Three-spin clusters in a Heisenberg magnet on a hexagon

Site i has spin sᵢ and spin vector Sᵢ (ħ = 1). Enclose the lowest eigenvalue E₀ of
  (a) H = S₁·S₂ + S₁·S₆ + S₂·S₃ + S₃·S₄ + S₄·S₅ + S₅·S₆, with all spins 1/2
  (b) H = 3S₁·S₂ + 3S₁·S₆ + 2S₂·S₃ + 2S₃·S₄ + 2S₄·S₅ + 2S₅·S₆, with all spins 1/2
  (c) H = 2S₁·S₂ + 2S₁·S₆ + 3S₂·S₃ + 3S₃·S₄ + 3S₄·S₅ + 3S₅·S₆, with all spins 1/2

Bounds are rounded outwards (lower ones down, upper ones up). Percentages come from the rounded numbers as printed.

(a) Giving each term its own lowest eigenvalue, E₀ ≥ −9/2. On the doublets of three spins ½, the swaps 2Sᵢ·Sⱼ + ½ act as reflections in mirrors 60° apart. So a cluster with couplings u, v, w has the levels −(u + v + w)/4 ± R/2, with R² = u² + v² + w² − uv − uw − vw, and a quartet at (u + v + w)/4. Split H into these parts:
  S₁·S₂ + S₂·S₃ has R² = 1 + 1 − 1 = 1, minimum −1
  S₁·S₆ + S₅·S₆ has R² = 1, minimum −1
  S₃·S₄ + S₄·S₅ has R² = 1, minimum −1
So E₀ ≥ −3.

For an upper bound, take 3a + 3b − c, where a = (1,2)(3,4)(5,6), b = (1,6)(2,3)(4,5), c = (1,4)(2,5)(3,6) are products of singlets (↑↓ − ↓↑)/√2. Between two of them, Sᵢ·Sⱼ is −3/4 or 3/4 times the overlap if their bonds link i to j in an odd or even number of steps, and otherwise 0. So
  ⟨a|H|a⟩ = (3/4)(−1 − 1 − 1) = −9/4
  ⟨a|b⟩ = 1/4, ⟨a|H|b⟩ = (3/16)(−1 − 1 − 1 − 1 − 1 − 1) = −9/8
  ⟨a|c⟩ = −1/4, ⟨a|H|c⟩ = (−3/16)(−1 − 1 − 1 − 1 − 1 − 1) = 9/8
  ⟨b|H|b⟩ = (3/4)(−1 − 1 − 1) = −9/4
  ⟨b|c⟩ = −1/4, ⟨b|H|c⟩ = (−3/16)(−1 − 1 − 1 − 1 − 1 − 1) = 9/8
  ⟨c|H|c⟩ = (3/4)(0) = 0
and ⟨H⟩ = [9·(−9/4) + 18·(−9/8) − 6·(9/8) + 9·(−9/4) − 6·(9/8)]/[9 + 18·(1/4) − 6·(−1/4) + 9 − 6·(−1/4) + 1] = −297/106 ≤ −2.8018.

Hence −3 ≤ E₀ ≤ −2.8018, a gap of 7.1% of the trial energy's depth below the spectrum's mean (at 0). Numerically (uncertified) E₀ ≈ −2.8028, so the lower bound has over 99% of the slack.

(b) Term by term, E₀ ≥ −21/2. Split H into these parts:
  2S₁·S₂ + 2S₂·S₃ has R² = 4 + 4 − 4 = 4, minimum −2
  S₁·S₂ + S₁·S₆ has R² = 1, minimum −1
  2S₁·S₆ + 2S₅·S₆ has R² = 4, minimum −2
  2S₃·S₄ + 2S₄·S₅ has R² = 4, minimum −2
The shared terms add up: 2 + 1 = 3 for S₁·S₂; 1 + 2 = 3 for S₁·S₆. So E₀ ≥ −7.

For an upper bound, take 3a + 3b − c, where a = (1,2)(3,4)(5,6), b = (1,6)(2,3)(4,5), c = (1,4)(2,5)(3,6). So
  ⟨a|H|a⟩ = (3/4)(−3 − 2 − 2) = −21/4
  ⟨a|b⟩ = 1/4, ⟨a|H|b⟩ = (3/16)(−3 − 3 − 2 − 2 − 2 − 2) = −21/8
  ⟨a|c⟩ = −1/4, ⟨a|H|c⟩ = (−3/16)(−3 − 3 − 2 − 2 − 2 − 2) = 21/8
  ⟨b|H|b⟩ = (3/4)(−3 − 2 − 2) = −21/4
  ⟨b|c⟩ = −1/4, ⟨b|H|c⟩ = (−3/16)(−3 − 3 − 2 − 2 − 2 − 2) = 21/8
  ⟨c|H|c⟩ = (3/4)(0) = 0
and ⟨H⟩ = [9·(−21/4) + 18·(−21/8) − 6·(21/8) + 9·(−21/4) − 6·(21/8)]/[9 + 18·(1/4) − 6·(−1/4) + 9 − 6·(−1/4) + 1] = −693/106 ≤ −6.5377.

Hence −7 ≤ E₀ ≤ −6.5377, a gap of 7.1% of the trial energy's depth below the spectrum's mean (at 0). Numerically E₀ ≈ −6.5526, so the lower bound has 97% of the slack.

(c) Term by term, E₀ ≥ −12. Split H into these parts:
  2S₁·S₂ + 2S₂·S₃ has R² = 4, minimum −2
  2S₁·S₆ + 2S₅·S₆ has R² = 4, minimum −2
  S₂·S₃ + S₃·S₄ has R² = 1, minimum −1
  2S₃·S₄ + 2S₄·S₅ has R² = 4, minimum −2
  S₄·S₅ + S₅·S₆ has R² = 1, minimum −1
Here 2 + 1 = 3 for S₂·S₃, S₅·S₆, S₄·S₅; 1 + 2 = 3 for S₃·S₄. So E₀ ≥ −8.

For an upper bound, take 3a + 3b − c, where a = (1,2)(3,4)(5,6), b = (1,6)(2,3)(4,5), c = (1,4)(2,5)(3,6). So
  ⟨a|H|a⟩ = (3/4)(−2 − 3 − 3) = −6
  ⟨a|b⟩ = 1/4, ⟨a|H|b⟩ = (3/16)(−2 − 2 − 3 − 3 − 3 − 3) = −3
  ⟨a|c⟩ = −1/4, ⟨a|H|c⟩ = (−3/16)(−2 − 2 − 3 − 3 − 3 − 3) = 3
  ⟨b|H|b⟩ = (3/4)(−2 − 3 − 3) = −6
  ⟨b|c⟩ = −1/4, ⟨b|H|c⟩ = (−3/16)(−2 − 2 − 3 − 3 − 3 − 3) = 3
  ⟨c|H|c⟩ = (3/4)(0) = 0
and ⟨H⟩ = [9·(−6) + 18·(−3) − 6·3 + 9·(−6) − 6·3]/[9 + 18·(1/4) − 6·(−1/4) + 9 − 6·(−1/4) + 1] = −396/53 ≤ −7.4716.

Hence −8 ≤ E₀ ≤ −7.4716, a gap of 7.1% of the trial energy's depth below the spectrum's mean (at 0). Numerically E₀ ≈ −7.4867, so the lower bound has 97% of the slack.